Proving Temple's hypothesis for ¹A₁ and ³A₁ in CH₂⁶⁺ (isosceles triangle with apex angle 90°, R = 0.6 bohr)

Two electrons move in the continuum around fixed nuclei: H(1) and H(2) are each a distance R from C, at an angle of 90°, where R = 0.6. In atomic units Ĥ = h₁ + h₂ + 1/r₁₂, with h = −∇²/2 − 1/r_H(1) − 6/r_C − 1/r_H(2). Energies omit the nuclear repulsion, 2·6/0.6 + 1/0.8485 ≈ 21.179. The point group is C2v, with H(1) at (0, 0.42, −0.32), C at (0, 0, 0.11) and H(2) at (0, −0.42, −0.32). In each of the sectors ¹A₁ (totally symmetric) and ³A₁, the levels are E₀ ≤ E₁ ≤ …, with each multiplet counted once. How much repulsion must a bound on E₁ keep for Temple's inequality to bound E₀?

Bounds are rounded outwards (lower ones and ρ down, upper ones up). Gaps and widths come from the printed numbers, and the gaps are rounded up.

For a normalized ψ of K symmetrized correlated Gaussians, λ = ⟨Ĥ⟩ is an upper bound and r = (Ĥ − λ)ψ is the residual. If λ < ρ ≤ E₁, then (Ĥ − E₀)(Ĥ − ρ) ≥ 0, which gives Temple's E₀ ≥ λ − ‖r‖²/(ρ − λ). Even with half its kinetic energy, h is certified to stay above −41. So with T the electrons' kinetic energy and any s > 0, Ĥ + c ≥ (T + s)/2 for c = 82 + s/2. Dividing the product by Ĥ + c discounts the residual's short wavelengths, and gives the weighted bound E₀ ≥ λ − μ(ρ + c)/(ρ − λ) for a certified μ ≥ 2⟨r|(T + s)⁻¹|r⟩. Both norms are rounded up far enough to cover the rounding of λ.

The states of h below −1.61 are counted by the eigenvalues above 1 of its Birman–Schwinger kernel. Expanding that in 1950 Sturmians, with a bound on the rest, shows that eigenvalue number 31 is at most 0.903, so there are only 30: 13×a₁ + 7×b₂ + 7×b₁ + 3×a₂. Gaussian orbitals |i⟩ approximate those, and 3×b₁ + 3×b₂ + 6×a₁ + a₂ more, marked °, allow for correlation. Bounds on their residuals prove h ≥ Σ eᵢ|i⟩⟨i| − 1.61(1 − P), where P projects on all 43. These are the main ones used below, with their radius about the centre of charge, their mean inverse distance from each kind of centre (which shows where they sit) and their e:

orbital | √⟨r²⟩ | ⟨1/r_H(1)⟩ | ⟨1/r_C⟩ | e
1a₁ | 0.303 | 1.69 | 6.00 | −21.354
2a₁ | 0.745 | 1.85 | 1.84 | −7.893
3a₁ | 0.98 | 0.98 | 1.65 | −6.375
4a₁ | 1.5 | 0.94 | 0.88 | −3.626
5a₁ | 1.5 | 0.84 | 0.87 | −3.486
7a₁ | 2.1 | 0.56 | 0.78 | −3.045
13a₁ | 3.5 | 0.35 | 0.45 | −1.779
14a₁° | 1.8 | 1.36 | 1.29 | −0.474
15a₁° | 1.9 | 1.08 | 1.39 | −0.327
18a₁° | 0.55 | 2.07 | 4.29 | 8.065
19a₁° | 0.48 | 1.56 | 9.24 | 15.167

Without repulsion a configuration has its bare energy, the sum of its e. A state with an electron outside P is only known to lie above −21.354 − 1.61 = −22.964, a ceiling on every bound from these orbitals. Bazley's projection restores part of the repulsion: by Cauchy–Schwarz, 1/r₁₂ is at least the operator that is (Q r₁₂ Q)⁻¹ on a set Q of configurations and 0 elsewhere, so that replacement lowers every level. A bound is set either by an eigenvalue of the matrix inside Q or by something left outside. Q starts from the lowest two configurations. Each later step adds the lowest one outside if that holds the bound down, and otherwise the one that gains most at that step. The first few give a certificate: with their bare energies D on a diagonal and a rounded matrix M ≥ Q r₁₂ Q, completing squares in D + M⁻¹ − x leaves as many negative ones as there are eigenvalues below x. That is done with the exact M⁻¹ and shown rounded, without terms under 0.0005, and rounding M and x can leave it a little below the table's row for the same configurations. The conclusions use each table's last row, and not these short certificates. Each table also shows how far below λ the two bounds on E₀ fall with that ρ, rounded up.

¹A₁ has 19·20/2 (a₁⊗a₁) + 10·11/2 (b₂⊗b₂) + 10·11/2 (b₁⊗b₁) + 4·5/2 (a₂⊗a₂) = 310 configurations. With K = 128 (17 s), λ = −39.1047872, ‖r‖² = 6.04, s = 20, c = 92 and μ = 4.69×10⁻⁶.

added to Q | its bare energy | ρ set by | ρ | ρ − λ | Temple gap | weighted gap
nothing |  | 1a₁ 2a₁ | −29.247 | 9.8577872 | 0.613 | 0.0000299
(1a₁)² | −21.354 − 21.354 = −42.708 | 1a₁ 2a₁ | −29.247 | 9.8577872 | 0.613 | 0.0000299
1a₁ 2a₁ | −21.354 − 7.893 = −29.247 | Q's matrix | −27.878 | 11.2267872 | 0.538 | 0.0000268
1a₁ 4a₁ | −21.354 − 3.626 = −24.980 | Q's matrix | −27.856 | 11.2487872 | 0.537 | 0.0000268
1a₁ 18a₁° | −21.354 + 8.065 = −13.289 | Q's matrix | −27.832 | 11.2727872 | 0.536 | 0.0000267
1a₁ 14a₁° | −21.354 − 0.474 = −21.828 | Q's matrix | −27.804 | 11.3007872 | 0.535 | 0.0000267
1a₁ 5a₁ | −21.354 − 3.486 = −24.840 | Q's matrix | −27.778 | 11.3267872 | 0.534 | 0.0000266
all 310 |  | Q's matrix | −27.590 | 11.5147872 | 0.525 | 0.0000263

Dropping the repulsion already gives ρ > λ. For the first three, with x = −27.858:

rows of M | rows of M⁻¹, to four decimals | diagonal of D + M⁻¹ − x
0.365  −0.074  −0.013 | 2.7997  0.2865  0.0531 | −12.0503
−0.074  0.749  −0.139 | 0.2865  1.3888  0.1370 | −0.0002
−0.013  −0.139  1.436 | 0.0531  0.1370  0.7101 | 3.5881

The quadratic form is about −12.050(v₁ − 0.024v₂ − 0.004v₃)² + 3.588(v₃ + 0.039v₂)² + 0.0013v₂². Outside Q nothing is below 1a₁ 3a₁ at −27.729, so E₁ ≥ −27.858, against the table's −27.856.

³A₁ has 19·18/2 (a₁⊗a₁) + 10·9/2 (b₂⊗b₂) + 10·9/2 (b₁⊗b₁) + 4·3/2 (a₂⊗a₂) = 267 configurations. With K = 256 (72 s), λ = −27.816148, ‖r‖² = 4.72, s = 20, c = 92 and μ = 1.18×10⁻⁵.

added to Q | its bare energy | ρ set by | ρ | ρ − λ | Temple gap | weighted gap
nothing |  | 1a₁ 3a₁ | −27.729 | 0.087148 | 54.2 | 0.008703
1a₁ 2a₁ | −21.354 − 7.893 = −29.247 | 1a₁ 3a₁ | −27.729 | 0.087148 | 54.2 | 0.008703
1a₁ 3a₁ | −21.354 − 6.375 = −27.729 | Q's matrix | −26.629 | 1.187148 | 3.98 | 0.000650
1a₁ 7a₁ | −21.354 − 3.045 = −24.399 | Q's matrix | −26.594 | 1.222148 | 3.87 | 0.000632
1a₁ 15a₁° | −21.354 − 0.327 = −21.681 | Q's matrix | −26.577 | 1.239148 | 3.81 | 0.000624
1a₁ 13a₁ | −21.354 − 1.779 = −23.133 | Q's matrix | −26.555 | 1.261148 | 3.75 | 0.000613
1a₁ 19a₁° | −21.354 + 15.167 = −6.187 | Q's matrix | −26.543 | 1.273148 | 3.71 | 0.000607
all 267 |  | Q's matrix | −26.483 | 1.333148 | 3.55 | 0.000580

Dropping the repulsion already gives ρ > λ. For the first three, with x = −26.596:

rows of M | rows of M⁻¹, to four decimals | diagonal of D + M⁻¹ − x
0.801  −0.055  −0.005 | 1.2540  0.0792  0.0140 | −1.3970
−0.055  0.917  −0.258 | 0.0792  1.1387  0.1543 | 0.0057
−0.005  −0.258  1.906 | 0.0140  0.1543  0.5456 | 2.7426

The quadratic form is about 2.743(v₃ + 0.005v₁ + 0.056v₂)² − 1.397(v₁ − 0.056v₂)² + 0.0014v₂². Outside Q nothing is below 1a₁ 4a₁ at −24.980, so E₁ ≥ −26.596, against the table's −26.594.

Below, E₀ is enclosed by λ and the smallest gap. Separate Ritz calculations bound E₁ from above. The width of E₀'s enclosure is given relative to the ionization energy (the ion's ground energy, from a separate trial function, less this level's upper bound: −21.350 + 39.104 = 17.754 for ¹A₁, −21.350 + 27.816 = 6.466 for ³A₁).

sector | leading configurations of E₀ → E₁ (uncertified) | E₀ | width | E₁ | E₁ − E₀
¹A₁ | (1a₁)² (99%) → 1a₁ 2a₁ (97%) | [−39.1048135, −39.1047872] | 0.00015% | [−27.59, −27.515] | [11.514, 11.590]
³A₁ | 1a₁ 2a₁ (98%) → 1a₁ 3a₁ (98%) | [−27.816728, −27.816148] | 0.0090% | [−26.483, −26.467] | [1.333, 1.350]

The second Ritz value of ψ's Gaussians, −27.332 in ¹A₁, is above E₁ and would be a false ρ. The lowest triplet is ³A₁, as the same methods give ³B₂ ≥ −27.413, ³B₁ ≥ −26.819 and ³A₂ ≥ −24.052.